Two-dimensional CN¹²⁺ at a bond length of 0.1: a moment bootstrap for the energy, and which identities to add

An electron moves in the xz plane around two fixed nuclei on the z axis: A, of charge 7, at z = −0.05, and B, of charge 6, at z = 0.05. Its distances are a from A and b from B. E is the ground-state energy. In atomic units, without the constant Coulomb energy between A and B,
  H = −∇²/2 + V, with V = −7/a − 6/b.
A large variational calculation gives E ≈ −183.559 (computed), and the continuum starts at 0. The task is to prove a lower bound without a basis set.

Use the elliptic coordinates λ = 10(a + b) and μ = 10(a − b), and let p = λ² − μ², so that λ ≥ 1, −1 ≤ μ ≤ 1 and V = 20μ/p − 260λ/p. The lowest state is unique and has no nodes, so it is a function of λ and μ. With Δ = ∇²,
  |∇λ|² = 400(λ² − 1)/p, |∇μ|² = 400(1 − μ²)/p, ∇λ·∇μ = 0, Δλ = 400λ/p, Δμ = −400μ/p.

Let ψ be the lowest state, ⟨X⟩ the mean of X with weight |ψ|², and g = ∇ ln ψ. For any function f, ⟨f(H − E)⟩ = 0, which after integrating by parts reads
  ⟨f|g|²/2 + f(V − E) − Δf/4⟩ = 0.
For any vector field Y, integrating by parts gives
  ⟨Y·g + div Y/2⟩ = 0,
where div(h∇v) = ∇h·∇v + hΔv. Here Y and ∇f must stay bounded near the charges, have no jumps, and grow at most like a power, so that no boundary term is left. The bootstrap keeps a few of these identities, forgets that they come from a wave function, and allows any probability distribution of the configuration and of g that satisfies them. The bound is the lowest energy of any allowed distribution. An identity that this distribution already satisfies can't improve it alone. One that it violates may not either, if other distributions tie with it. To prove a bound, add the identities with multipliers, so that f and Y become sums. Completing the square in g gives
  ⟨f(V − E) − Δf/4 + div Y/2 − |Y|²/(2f)⟩ ≤ 0, provided that f ≥ 0.
So if the function in these brackets is nowhere negative with E₀ in place of E, then (E − E₀)⟨f⟩ ≥ 0, and E ≥ E₀. “Proved” means that this was verified rigorously for all configurations by Bernstein subdivision. Proved bounds are rounded down, and the gaps and their percentages come from the bounds and E as printed. Limits are for ε → 0⁺, and a vanishing probability can still add to a mean that is large there. The distributions are rounded, so they meet even the kept identities only to within about 3% of their terms.

Each round scans a list of 28 simple identities for single additions, taking each f with its matching Y. It also looks for groups, by adding all the identities up to some degree and, if they gain, dropping the least useful in turn. It sets aside additions that gain too little, are numerically doubtful, or would bring more than 6 new identities or 17 in all. Of the rest it keeps the one with the largest estimate of ln(old gap/new gap)/(n + 1), even if another has a better bound. Here n is the number of identities added, and the gap is to the computed E. Any other additions shown are picked afterwards, and only if their bounds are worse and don't nearly tie. The tests on the distributions also come afterwards, and play no part in the choice.

Start with (1) and (2):
  (1) f = 1: ⟨|g|²⟩/2 + 20⟨μ/p⟩ − 260⟨λ/p⟩ − E = 0.
  (2) Y = ∇λ: ⟨∇λ·g⟩ + 200⟨λ/p⟩ = 0.
With f = 1 and Y = 1.4∇λ, E ≥ −400 is proved, which leaves a gap of 220 to the computed E.
The allowed distribution with the lowest energy is about this one (computed), which no wave function has:
  probability 1 at λ = 1/ε + 1, μ = 0 (far away, in the midplane), with g = −1.4∇λ
  probability 5.6ε at λ = 1, μ = ε − 1 (at A), with g = −1.4∇λ

Round 1. Some of the candidate identities, tested on this distribution with E = −400:
  (3) Y = μ∇μ: ⟨μ∇μ·g⟩ + 200⟨1/p⟩ − 400⟨μ²/p⟩ = 0.
    Here the left side is 0 + 560 − 1120 ≈ −560.
  (4) Y = λ∇μ: ⟨λ∇μ·g⟩ − 200⟨λμ/p⟩ = 0.
    Here the left side is 0 + 560 ≈ 560.
  (5) Y = ∇μ: ⟨∇μ·g⟩ − 200⟨μ/p⟩ = 0.
    Here the left side is 0 + 560 ≈ 560.
Adding identities to those kept so far would give (computed):
  (3): E ≥ −205
  (4): E ≥ −346
  (5): E ≥ −338
Keep (3). With f = 1 and Y = 0.94∇λ − 0.5μ∇μ, E ≥ −205 is proved, which leaves a gap of 21.
The allowed distribution with the lowest energy is about this one (computed), which no wave function has:
  probability 1 at λ = 1.3, μ = −0.79 (0.026 from A), with g = −0.94∇λ − 0.395∇μ

Round 2. Some of the candidate identities, tested on this distribution with E = −205:
  (6) f = μ: ⟨μ|g|²⟩/2 + 100⟨μ/p⟩ − 260⟨λμ/p⟩ + 20⟨μ²/p⟩ − E⟨μ⟩ = 0.
    Here the left side is −99 − 74 + 251 + 12 − 162 ≈ −72.
  (7) Y = μ∇λ: ⟨μ∇λ·g⟩ + 200⟨λμ/p⟩ = 0.
    Here the left side is 192 − 193 ≈ −1.
  (5) as above.
    Here the left side is −56 + 148 ≈ 92.
  (4) as above.
    Here the left side is −72 + 193 ≈ 121.
  (8) f = λ: ⟨λ|g|²⟩/2 − 100⟨λ/p⟩ − 260⟨λ²/p⟩ + 20⟨λμ/p⟩ − E⟨λ⟩ = 0.
    Here the left side is 163 − 122 − 412 − 19 + 267 ≈ −123.
  (9) Y = λ∇λ: ⟨λ∇λ·g⟩ + 400⟨λ²/p⟩ − 200⟨1/p⟩ = 0.
    Here the left side is −316 + 634 − 188 ≈ 130.
Adding identities to those kept so far would give (computed):
  (6) and (7): E ≥ −195.5
  (5): E ≥ −194.0
  (4): E ≥ −194.8
  (8) and (9): E ≥ −204.1
Keep (5). With f = 1 and Y = 0.9∇λ + (0.13 − 0.44μ)∇μ, E ≥ −194.3 is proved, which leaves a gap of 11.
The allowed distribution with the lowest energy is about this one (computed), which no wave function has:
  probability 0.85 at λ = 1.31, μ = −0.72 (0.030 from A), with g = −0.9∇λ − 0.447∇μ
  probability 0.15 at λ = 1.32, μ = 1 (on the axis, 0.016 from B), with g = −0.9∇λ + 0.31∇μ

Round 3. Some of the candidate identities, tested on this distribution with E = −194.3:
  (7) as above.
    Here the left side is 77.7 − 80.5 ≈ −2.8.
  (10) Y = μ²∇λ: ⟨μ²∇λ·g⟩ + 200⟨λμ²/p⟩ = 0.
    Here the left side is −149 + 150 ≈ 1.
  (11) f = μ²: ⟨μ²|g|²⟩/2 − 200⟨1/p⟩ + 400⟨μ²/p⟩ − 260⟨λμ²/p⟩ + 20⟨μ³/p⟩ − E⟨μ²⟩ = 0.
    Here the left side is 74 − 182 + 228 − 195 − 1 + 115 ≈ 39.
  (6) as above.
    Here the left side is −45 − 31 + 105 + 11 − 90 ≈ −50.
Adding identities to those kept so far would give (computed):
  (7): no gain (meaning under about 1% of what is left to gain)
  (10) and (11): E ≥ −189.7
  (6) and (7): E ≥ −191.7
Keep (10) and (11). Leaving one of them out would give, for example (computed):
  (10) alone: no gain
  (11) alone: E ≥ −192.2
With f = 1 + 0.16μ² and Y = (0.9 + 0.14μ²)∇λ + (0.116 − 0.333μ)∇μ, E ≥ −190 is proved, which leaves a gap of 6.4.
The allowed distribution with the lowest energy is about this one (computed), which no wave function has:
  probability 0.74 at λ = 1.32, μ = −0.51 (0.041 from A), with g = −0.899∇λ − 0.274∇μ
  probability 0.15 at λ = 1.32, μ = 1 (on the axis, 0.016 from B), with g = −0.897∇λ + 0.19∇μ
  probability 0.11 at λ = 1.32, μ = −1 (on the axis, 0.016 from A), with g = −0.897∇λ − 0.387∇μ

Round 4. Some of the candidate identities, tested on this distribution with E = −190:
  (7) as above.
    Here the left side is 53.6 − 53.0 ≈ 0.6.
  (12) Y = μ²∇μ: ⟨μ²∇μ·g⟩ + 400⟨μ/p⟩ − 600⟨μ³/p⟩ = 0.
    Here the left side is −10.5 − 80.3 + 7.4 ≈ −83.4.
  (13) f = λ²: ⟨λ²|g|²⟩/2 + 200⟨1/p⟩ − 400⟨λ²/p⟩ − 260⟨λ³/p⟩ + 20⟨λ²μ/p⟩ − E⟨λ²⟩ = 0.
    Here the left side is 187 + 170 − 592 − 508 − 7 + 331 ≈ −419.
  (14) Y = λ²∇λ: ⟨λ²∇λ·g⟩ + 600⟨λ³/p⟩ − 400⟨λ/p⟩ = 0.
    Here the left side is −390 + 1170 − 450 ≈ 330.
Adding identities to those kept so far would give (computed):
  (7): no gain
  (12): E ≥ −187.9
  (13) and (14): no gain
Keep (12). With f = 1 + 0.12μ² and Y = (0.89 + 0.1μ²)∇λ + (0.137 − 0.365μ − 0.026μ²)∇μ, E ≥ −188 is proved, which leaves a gap of 4.4.
The allowed distribution with the lowest energy is about this one (computed), which no wave function has:
  probability 0.52 at λ = 1.32, μ = −0.44 (0.044 from A), with g = −0.889∇λ − 0.286∇μ
  probability 0.32 at λ = 1.32, μ = 0.81 (0.026 from B), with g = −0.886∇λ + 0.16∇μ
  probability 0.16 at λ = 1.32, μ = −1 (on the axis, 0.016 from A), with g = −0.884∇λ − 0.425∇μ

Round 5. Some of the candidate identities, tested on this distribution with E = −188:
  (13) as above.
    Here the left side is 181 + 169 − 590 − 506 − 4 + 328 ≈ −422.
  (7) as above.
    Here the left side is 32.8 − 32.9 ≈ −0.1.
  (9) as above.
    Here the left side is −294 + 590 − 169 ≈ 127.
  (4) as above.
    Here the left side is −32.3 + 32.9 ≈ 0.6.
Adding identities to those kept so far would give (computed):
  (7): no gain
  (9) and (13): E ≥ −184.5
  (4): no gain
Keep (9) and (13). Leaving one of them out would give, for example (computed):
  (13) alone: no gain
With f = 1 + 0.009λ² + 0.117μ² and Y = (0.8353 + 0.06λ + 0.1μ²)∇λ + (0.1377 − 0.3656μ − 0.026μ²)∇μ, E ≥ −184.55 is proved, which leaves a gap of 0.99.
The allowed distribution with the lowest energy is left out, because once rounded it would make an addition that gains look useless.

Round 6. Some of the candidate identities:
  (15) Y = μ³∇λ: ⟨μ³∇λ·g⟩ + 200⟨λμ³/p⟩ = 0.
  (16) f = μ³: ⟨μ³|g|²⟩/2 − 600⟨μ/p⟩ + 900⟨μ³/p⟩ − 260⟨λμ³/p⟩ + 20⟨μ⁴/p⟩ − E⟨μ³⟩ = 0.
  (17) f = λμ: ⟨λμ|g|²⟩/2 + 20⟨λμ²/p⟩ − 260⟨λ²μ/p⟩ − E⟨λμ⟩ = 0.
  (18) Y = λμ∇λ: ⟨λμ∇λ·g⟩ + 400⟨λ²μ/p⟩ − 200⟨μ/p⟩ = 0.
Adding identities to those kept so far would give (computed):
  (4): E ≥ −184.50
  (6) and (7): E ≥ −184.51
  (15) and (16): E ≥ −184.30
  (17) and (18): E ≥ −184.51
  (8): E ≥ −184.46
Keep (15) and (16). Leaving one of them out would give, for example (computed):
  (15) alone: E ≥ −184.51
  (16) alone: no gain
With f = 1 + 0.009λ² + 0.122μ² + 0.016μ³ and Y = (0.83468 + 0.06λ + 0.105μ² + 0.015μ³)∇λ + (0.1374 − 0.3609μ − 0.007μ²)∇μ, E ≥ −184.33 is proved, which leaves a gap of 0.77.
One more round was tried, but did not end in a better proved bound.

With 11 identities, the gap is 0.36% of the first one, and 0.42% of the binding energy.